⁵⁶Fe in Elliott's model with Majorana exchange and pairing: Casimir bounds

⁵⁶Fe is modelled as six protons and ten neutrons in the pf shell, a finite basis of ten oscillator orbitals, outside ⁴⁰Ca. In MeV,
H = −0.01 Q·Q − M − 0.2 P,
where Q = Σ √(16π/5) r²Y₂ is Elliott's quadrupole operator within the shell (oscillator length 1), M sums the exchange of positions over all pairs, and P is isovector pairing, which has the eigenvalue 10 on one fully coherent L = S = 0 pair. Bound the ground-state energy E.

After allowing for any numerical error, bounds are rounded outwards (lower ones down, upper ones up). Gaps come from the printed numbers.

E is at least the sum of the terms' separate minima, which group theory bounds. Q·Q = 4C − 3L(L + 1) ≤ 4C, with the SU(3) Casimir C = λ² + μ² + λμ + 3λ + 3μ. The orbital symmetry is a Young diagram of 16 boxes, with at most four columns (for the four spin–isospin states), the first two holding at least 10. Its greatest C comes from giving its rows to orbitals (n_z, n_x, n_y) in an extreme order, with λ = Σ(n_z − n_x) and μ = Σ(n_x − n_y). For [4 4 4 2 2],
4·(3,0,0) + 4·(2,1,0) + 4·(2,0,1) + 2·(1,2,0) + 2·(1,1,1) = (32, 10, 6), so (λ, μ) = (22, 4) and C = 666.
Another order gives 4·(3,0,0) + 4·(2,1,0) + 4·(1,2,0) + 2·(2,0,1) + 2·(0,3,0) = (28, 18, 2), so (λ, μ) = (10, 16) and C = 594.
M is fixed by the diagram, as pairs in a row minus pairs in a column: 20 − 26 = −6.
The best eight of the 46 diagrams are:
diagram | quanta | (λ, μ) | C | M | −0.04 C − M
[4 4 4 2 2] | (32, 10, 6) | (22, 4) | 666 | −6 | −20.64
[4 4 4 2 1 1] | 4·(3,0,0) + 4·(2,1,0) + 4·(2,0,1) + 2·(1,2,0) + (1,1,1) + (1,0,2) = (32, 9, 7) | (23, 2) | 654 | −8 | −18.16
[4 4 3 3 2] | 4·(3,0,0) + 4·(2,1,0) + 3·(2,0,1) + 3·(1,2,0) + 2·(1,1,1) = (31, 12, 5) | (19, 7) | 621 | −8 | −16.84
[4 4 3 3 1 1] | 4·(3,0,0) + 4·(2,1,0) + 3·(2,0,1) + 3·(1,2,0) + (1,1,1) + (1,0,2) = (31, 11, 6) | (20, 5) | 600 | −10 | −14
[4 4 4 1 1 1 1] | 4·(3,0,0) + 4·(2,1,0) + 4·(2,0,1) + (1,2,0) + (1,1,1) + (1,0,2) + (0,3,0) = (31, 10, 7) | (21, 3) | 585 | −12 | −11.4
[4 4 3 2 2 1] | 4·(3,0,0) + 4·(2,1,0) + 3·(2,0,1) + 2·(1,2,0) + 2·(1,1,1) + (1,0,2) = (31, 10, 7) | (21, 3) | 585 | −12 | −11.4
[4 3 3 3 3] | 4·(3,0,0) + 3·(2,1,0) + 3·(2,0,1) + 3·(1,2,0) + 3·(1,1,1) = (30, 12, 6) | (18, 6) | 540 | −12 | −9.6
[4 4 3 2 1 1 1] | 4·(3,0,0) + 4·(2,1,0) + 3·(2,0,1) + 2·(1,2,0) + (1,1,1) + (1,0,2) + (0,3,0) = (30, 12, 6) | (18, 6) | 540 | −15 | −6.6

The SO(5) quasi-spin Casimir gives P = (16 − v)(30 − v)/8 + [t(t + 1) − T(T + 1)]/2, when v nucleons of isospin t are unpaired. For T ≥ 2, its greatest values are 57 at (v, t, T) = (0, 0, 2), 50 at (0, 0, 4), 47 at (2, 1, 2), 44 at (2, 1, 3) and 43 at (2, 0, 3). Together, E ≥ −20.64 − 0.2·57 = −32.04 MeV.

The density-matrix conditions DQG (⟨O†O⟩ ≥ 0 for O quadratic in the nucleon operators) and T1, T2 (⟨O†O + OO†⟩ ≥ 0 for cubic O), averaged over isospin with ⟨T²⟩ ≥ 6, treat the terms together. The caps Q·Q ≤ 2664, M ≤ −6 and P ≤ 57 can be added to them. Gaps to the best upper bound are shares of the quadrupole energy's cap, 26.64 MeV, and the relaxations' means are uncertified.
method | bound | gap | ⟨Q·Q⟩ | ⟨M⟩ | ⟨P⟩ | time
separate minima | ≥ −32.04 | 40% | – | – | – | –
DQG | ≥ −51.23 | 112% | 4323.58 | −3.00 | 54.98 | 0.3 s
DQG, caps | ≥ −32.04 | 40% | 2664.00 | −6.00 | 57.00 | 0.3 s
DQG, T1, T2 | ≥ −29.62 | 31% | 2764.35 | −4.19 | 30.79 | 29 s
DQG, T1, T2, caps | ≥ −27.83 | 24% | 2664.00 | −6.00 | 35.93 | 37 s
Hartree–Fock | ≤ −21.32 | – | 2512.75 | −6.00 | 11.00 | 0.4 s

The DQG optimum exceeds Q·Q's cap by 1659.58 and M's cap by 3. Adding one cap alone raises its bound to −35.05 for Q·Q and −48.02 for M, and the other changes nothing to these digits. With T1 and T2, the optimum exceeds Q·Q's cap by 100.35 and M's cap by 1.81. Bounding only the mean of T² admits states of lower isospin, for which these caps needn't hold. In the best trial state, the terms fall short of their caps by 0.01·(2664 − 2512.75) ≈ 1.51 MeV (Q·Q), 1·(−6 − (−6.00)) ≈ 0 MeV (M) and 0.2·(57 − 11.00) ≈ 9.20 MeV (P). In all, −27.83 ≤ E ≤ −21.32 MeV, with the lower bound from the row for DQG, T1, T2 and caps, whose own certificate isn't printed. Since no other term can pass its cap, the ground state has ⟨Q·Q⟩ ≥ (21.32 − 1·(−6) − 0.2·57)/0.01 ≥ 1592.